Ground-space overlaps and the gap of a 4-state chain with a matrix-product ground state

On an infinite chain with the states |0⟩, |1⟩, |2⟩, |3⟩, Ω has amplitudes ⋯A(s₁)A(s₂)⋯, where
A(0) = [[1,0], [0,−2]]
A(1) = [[1,−1], [1,0]]
A(2) = [[1,1], [−2,1]]
A(3) = [[2,2], [−1,2]]
In H = Σhᵢ, each h projects 2 adjacent sites on the kernel of their density matrix in Ω. Bound the bulk gap Δ.

All bounds are rounded outwards (lower ones down, upper ones up). Percentages come from the printed bounds.

The entries of A(s₁)A(s₂) give the 2-site states that occur in Ω:
(1,1): |00⟩ + |01⟩ + |02⟩ + 2|03⟩ + |10⟩ + 3|12⟩ + 3|13⟩ + |20⟩ + 2|21⟩ − |22⟩ + |23⟩ + 2|30⟩ + 4|31⟩ − 2|32⟩ + 2|33⟩
(1,2): −|01⟩ + |02⟩ + 2|03⟩ + 2|10⟩ − |11⟩ − 2|20⟩ − |21⟩ + 2|22⟩ + 4|23⟩ − 4|30⟩ − 2|31⟩ + 4|32⟩ + 8|33⟩
(2,1): −2|01⟩ + 4|02⟩ + 2|03⟩ + |10⟩ + |11⟩ + |12⟩ + 2|13⟩ − 2|20⟩ − |21⟩ − 4|22⟩ − 5|23⟩ − |30⟩ + |31⟩ − 5|32⟩ − 4|33⟩
(2,2): 4|00⟩ − 2|02⟩ − 4|03⟩ − |11⟩ + |12⟩ + 2|13⟩ − 2|20⟩ + 2|21⟩ − |22⟩ − 2|23⟩ − 4|30⟩ + |31⟩ + |32⟩ + 2|33⟩
They span 4 of 16 dimensions. Products of length 1 span all 2×2 matrices and 2 sites have exactly 4 zero-energy states. So on any longer stretch those differ only by their end indices, and Ω is the infinite chain's only one.

Lower bounds. Let εₘ be the least nonzero level of m consecutive terms with open ends. Terms more than 1 apart commute, so their products are ≥ 0, and ‖h‖ ≤ 1. Squaring the block and adding its translates, as Knabe did, then gives Δ ≥ (mεₘ − 1)/(m − 1), which no length below makes positive. A semidefinite program also finds a γ for which H² − γH splits into positive m-term pieces and positive distant products, so Δ ≥ γ.
m | largest matrix | εₘ ≥ | unknowns in the program | γ | seconds
2 | 64 | 0.1956 | 78 | fails (≈ −0.053) | 0.04
3 | 256 | 0.1743 | 1830 | 0.0594 | 4
4 | 1024 | 0.1325 | – | not run | 0.9

The transfer map E(X) = ΣA(s)XA(s)ᵀ is [[7,4,4,6], [−3,3,−5,5], [−3,−5,3,5], [6,−4,−4,9]] on X₁₁,X₁₂,X₂₁,X₂₂. From (x − 8)(x − 14)(x² + 59) = 0 its top eigenvalue is λ = 14, with left eigenvector L = [[30,−1], [−1,34]] and right R = [[8,1], [1,8]]. The next in modulus is 8, so the correlation length is 1.79.

Inner products of n-site ground states are entries of Eⁿ:
E²: [[61,−4,−4,136], [15,2,−62,17], [15,−62,2,17], [120,−4,−4,77]]
E³: [[1267,−292,−292,1550], [387,308,−204,−57], [387,−204,308,−57], [1326,180,180,1373]]
E⁴: [[19921,−548,−548,18632], [2055,3720,−376,2329], [2055,−376,3720,2329], [16440,−548,−548,22113]]
They fix δ = ‖G_XY G_YZ − G_XYZ‖, where G projects on the zero-energy states of adjacent stretches X, Y, Z. Following Fannes, Nachtergaele and Werner, cover the chain by blocks XY of m terms, s = |X| = |Z| sites apart. Each is at least εₘ(1 − G), and those projectors add up to an operator with gap at least 1 − 2δ. Averaging over the s placements gives Δ ≥ (s/m)εₘ(1 − 2δ):
2+1+2 sites: δ ≤ 0.755, no bound
2+2+2 sites: δ ≤ 0.376, Δ ≥ (2/3)·0.1743·0.248 ≥ 0.0288
3+2+3 sites: δ ≤ 0.377, Δ ≥ (3/4)·0.1325·0.246 ≥ 0.0244
Nachtergaele's martingale method instead sorts an excitation by the leftmost site Z at which it leaves the ground space. If YZ has n sites and m terms, X is infinite and δ√n < 1, then Δ ≥ εₘ(1 − δ√n)²/m:
∞+2+1 sites: δ ≤ 0.354, δ√3 ≤ 0.614, Δ ≥ 0.1956·0.386²/2 ≥ 0.0145
∞+3+1 sites: δ ≤ 0.231, δ√4 ≤ 0.462, Δ ≥ 0.1743·0.538²/3 ≥ 0.0168
∞+4+1 sites: δ ≤ 0.108, δ√5 ≤ 0.242, Δ ≥ 0.1325·0.758²/4 ≥ 0.0190

One site has density matrix [[444,40,−35,−146], [40,226,−166,−67], [−35,−166,594,669], [−146,−67,669,1116]]/2380. A single mode Σₓe^(ikx)(Oₓ − ⟨O⟩)Ω is orthogonal to Ω, so Δ is at most its energy f/S, where f and S are the Fourier sums over all x of ⟨O₀†HOₓ⟩ and of the connected Cₓ = ⟨O₀†Oₓ⟩. Cₓ and S come from unrounded values. The 9 best distinct bounds from the |s⟩⟨t|, with k the best multiple of π/2 or π/3 for each O:
O | ⟨O⟩ | C₀, C₁, C₂ | f | k | S | Δ ≤
|0⟩⟨0| | 111/595 | 0.152, 0.0111, 0.00478 | 0.1545 + 0.007553 cos k | 0 | 0.1761 | 0.921
|0⟩⟨1| | 2/119 | 0.0947, −0.00770, 0.00665 | 0.1049 − 0.01471 cos k | 0 | 0.09550 | 0.945
|0⟩⟨2| | −1/68 | 0.249, −0.0153, −0.0126 | 0.2396 − 0.03570 cos k | π/2 | 0.2868 | 0.836
|0⟩⟨3| | −73/1190 | 0.465, 0.0216, −0.0279 | 0.4510 + 0.01787 cos k | π/2 | 0.5465 | 0.826
|1⟩⟨3| | −67/2380 | 0.468, 0.0378, 0.0195 | 0.6742 − 0.1152 cos k | 0 | 0.6375 | 0.877
|2⟩⟨1| | −83/1190 | 0.0901, 0.0118, 0.00730 | 0.1217 − 0.006981 cos k | 0 | 0.1512 | 0.759
|3⟩⟨0| | −73/1190 | 0.183, 0.0216, −0.0279 | 0.1549 + 0.009617 cos k | π/2 | 0.2641 | 0.587
|3⟩⟨1| | −67/2380 | 0.0942, 0.0378, 0.0195 | 0.0782 + 0.00529 cos k | 0 | 0.264 | 0.317
|3⟩⟨2| | 0.281 | 0.171, 0.0180, 0.00715 | 0.2347 − 0.02343 cos k | 0 | 0.2393 | 0.883
Optimizing a plane wave of one tensor that replaces the A's on 1, 2, 3, 4 sites (12, 48, 192, 768 parameters, 4 s) gives Δ ≤ 0.0980, 0.0890, 0.0882, 0.0880 at k = 0.

So 0.0594 ≤ Δ ≤ 0.0880, a width of 33% of the upper bound. Overlapping blocks reach 33% of the upper bound, and the martingale method 22%.